Ground-state bootstrap of a soft mode with three components

On the whole of ℝ³, with ħ = 1, H = ½(p_x² + p_y² + p_z²) + V and
  V = 0.5(x² + y² + z²) + (x² + y² + z²)² − 0.5(x²y² + x²z² + y²z²) + xy − 3xyz.
Bound the ground energy E₀ on both sides.

Bounds, including derived ones, are rounded outwards (lower ones down, upper ones up). Widths and growth factors come from the printed numbers, and keep two significant digits.

Expanded, V = x⁴ + 1.5x²y² + 1.5x²z² + y⁴ + 1.5y²z² + z⁴ − 3xyz + 0.5x² + xy + 0.5y² + 0.5z². The ground state is invariant under (x, y) → (−x, −y) and (x, y) → (y, x). The partial derivatives of V are
  V_x = 4x³ + 3xy² + 3xz² − 3yz + x + y
  V_y = 3x²y + 4y³ + 3yz² − 3xz + x + y
  V_z = 3x²z + 3y²z + 4z³ − 3xy + z
Stationarity, ⟨[H, O]⟩ = 0, gives
  O = xp_x: ⟨p_x²⟩ = 4⟨x⁴⟩ + 3⟨x²y²⟩ + 3⟨x²z²⟩ − 3⟨xyz⟩ + ⟨x²⟩ + ⟨xy⟩
  O = zp_z: ⟨p_z²⟩ = 3⟨x²z²⟩ + 3⟨y²z²⟩ + 4⟨z⁴⟩ − 3⟨xyz⟩ + ⟨z²⟩
  O = p_z: 3⟨x²z⟩ + 3⟨y²z⟩ + 4⟨z³⟩ − 3⟨xy⟩ + ⟨z⟩ = 0
So E₀ = ⟨ε⟩, with ε = 3x⁴ + 4.5x²y² + 4.5x²z² + 3y⁴ + 4.5y²z² + 3z⁴ − 7.5xyz + x² + 2xy + y² + z².

Every state has ⟨O†O⟩ ≥ 0, and the ground state also has ⟨O†[H, O]⟩ ≥ 0, as O cannot lower its energy. For O = ∂_x + W, with a polynomial W, these are ⟨P⟩ ≥ 0 and ⟨N⟩ ≥ 0, where
  P = xV_x + W² − W_x, N = ½V_xx − 2WV_x + 0.5|∇W|², and likewise in the other variables.

From below:
  O = ∂_x + 1.9x + 0.3y − 0.1xz − 0.5yz: P₁ = 4x⁴ + 3x²y² + 3.01x²z² + 0.1xyz² + 0.25y²z² − 0.38x²z − 4.96xyz − 0.3y²z + 4.61x² + 2.14xy + 0.09y² + 0.1z − 1.9
  O = ∂_y + 0.3x + 1.9y − 0.5xz − 0.1yz: P₂ = 3x²y² + 0.25x²z² + 0.1xyz² + 4y⁴ + 3.01y²z² − 0.3x²z − 4.96xyz − 0.38y²z + 0.09x² + 2.14xy + 4.61y² + 0.1z − 1.9
  O = ∂_z + 1.9z + 0.1x² − 0.5xy + 0.1y²: P₃ = 0.01x⁴ − 0.1x³y + 0.27x²y² + 3x²z² − 0.1xy³ + 0.01y⁴ + 3y²z² + 4z⁴ + 0.38x²z − 4.9xyz + 0.38y²z + 4.61z² − 1.9
  ε − 0.5P₁ − 0.5P₂ − 0.5P₃ = 0.995x⁴ + 0.05x³y + 1.365x²y² + 1.37x²z² + 0.05xy³ − 0.1xyz² + 0.995y⁴ + 1.37y²z² + z⁴ + 0.15x²z − 0.09xyz + 0.15y²z − 1.35x² − 0.14xy − 1.35y² − 1.305z² − 0.1z + 2.85
This equals 2.21 + vᵀGv, where the positive pivots of G's Gaussian elimination show that it is a sum of squares:
  v = (z², y², xy, x², z, 1), G = [1, 0.685, −0.05, 0.685, 0, −0.68; 0.685, 0.995, 0.025, 0.52, 0.075, −0.675; −0.05, 0.025, 0.325, 0.025, −0.045, −0.07; 0.685, 0.52, 0.025, 0.995, 0.075, −0.675; 0, 0.075, −0.045, 0.075, 0.055, −0.05; −0.68, −0.675, −0.07, −0.675, −0.05, 0.64], pivots ≈ 1.0, 0.53, 0.32, 0.51, 0.024, 0.011
Hence E₀ ≥ 2.21.

From above:
  O = ∂_x + 3x + 0.1y: N₄ = −24x⁴ − 0.8x³y − 18x²y² − 18x²z² − 0.6xy³ − 0.6xyz² + 18xyz + 0.6y²z − 6.2xy + 1.3y² + 1.5z² + 5.005
  O = ∂_y + 0.1x + 3y: N₅ = −0.6x³y − 18x²y² − 0.8xy³ − 0.6xyz² − 24y⁴ − 18y²z² + 0.6x²z + 18xyz + 1.3x² − 6.2xy + 1.5z² + 5.005
  O = ∂_z + 3z: N₆ = −18x²z² − 18y²z² − 24z⁴ + 18xyz + 1.5x² + 1.5y² + 5
  −ε − 0.16N₄ − 0.16N₅ − 0.16N₆ − 0.02V_z = 0.84x⁴ + 0.224x³y + 1.26x²y² + 1.26x²z² + 0.224xy³ + 0.192xyz² + 0.84y⁴ + 1.26y²z² + 0.84z⁴ − 0.156x²z − 1.14xyz − 0.156y²z − 0.08z³ − 1.448x² + 0.044xy − 1.448y² − 1.48z² − 0.02z − 2.4016
This equals −3.5 + vᵀGv:
  v = (z², y², xy, x², z, 1), G = [0.84, 0.63, 0.096, 0.63, −0.04, −0.93; 0.63, 0.84, 0.112, 0.17, −0.078, −0.724; 0.096, 0.112, 0.92, 0.112, −0.57, 0.022; 0.63, 0.17, 0.112, 0.84, −0.078, −0.724; −0.04, −0.078, −0.57, −0.078, 0.38, −0.01; −0.93, −0.724, 0.022, −0.724, −0.01, 1.0984], pivots ≈ 0.84, 0.37, 0.90, 0.11, 0.0090, 0.017
Hence E₀ ≤ 3.5.

Give weight 1 to x, y and z and weight 2 to each momentum. Both conditions, for all O up to a total weight, and stationarity, for products of two such O, form a semidefinite program in the moments. Its least and greatest ⟨H⟩ bound E₀, and its duals are checked exactly. The width between the bounds is relative to the zero-point energy, E₀ − min V ≈ 2.64.

constraints | free moments | lower | upper | width | seconds
⟨V⟩ with position moments only | 13 | −0.0003 | none | — | 0.03
weight 2, without ⟨O†[H, O]⟩ ≥ 0 | 12 | 2.28 | none | — | 0.04
weight 2 (13 operators) | 17 | 2.28 | 3.38 | 0.42 | 0.07
weight 3 (32 operators) | 45 | 2.6368 | 2.683 | 0.018 | 0.2
weight 4 (71 operators) | 85 | 2.641351 | 2.64189 | 2.0×10⁻⁴ | 1
weight 5 (140 operators) | 165 | 2.64137288 | 2.64137347 | 2.2×10⁻⁷ | 12

Trial states give E₀ ≤ 2.672 (Hartree product) and E₀ ≤ 2.64137292 (24 oscillator states a variable). The bootstrap's upper bound passes the first at weight 4.

With constraints left out at weight 4, each bound's distance from the opposite end of the best interval, [2.64137288, 2.64137292], grows by the factor in brackets:

restriction | lower | upper
momenta appear in no product | 2.628 (×610) | 3.24 (×1200)
no product of two momenta | 2.64117 (×9.3) | 2.64210 (×1.4)
no O above weight 2 mixes variables | 2.615 (×1200) | 2.80 (×310)
no O above weight 2 mixes three variables | 2.641344 (×1.3) | 2.6430 (×3.1)
no O of weight 4 acts on z | 2.64037 (×46) | 2.659 (×34)

The same constraints bound other means. The further columns are uncertified.

mean of | certified at weight 4 | a loose optimum at weight 2, without ⟨O†[H, O]⟩ ≥ 0 | Hartree product state
z | [−0.01258, −0.01228] | −0.021 | 0 within 10⁻⁴
x² | [0.23282, 0.23312] | 0.2782 | 0.23
z² | [0.22991, 0.23019] | 0.27 | 0.23
xy | [−0.02362, −0.02332] | −0.041 | 0 within 10⁻⁴
y²z² | [0.05163, 0.05180] | 0.075 | 0.051
x⁴ | [0.15214, 0.15239] | 0.07776 | 0.14
p_x² | [1.10398, 1.10436] | 0.94 | 1.11

The loose optimum has ⟨x⁴⟩/⟨x²⟩² = 1.00, while the true ratio is in [2.799, 2.812]. O = x − y − 0.15xz + 0.15yz − 0.07x³ + 0.06x²y − 0.06xy² − 0.04xz² + 0.07y³ + 0.04yz² has zero mean, ⟨O[H, O]⟩ ≤ 0.8759 and ⟨O²⟩ ≥ 0.4538, so E₁ − E₀ ≤ 1.931 (diagonalization gives 1.925). The variance of x is at least 0.232, so the dipole sum rule makes its polarizability at least 4 × 0.232² ≥ 0.215.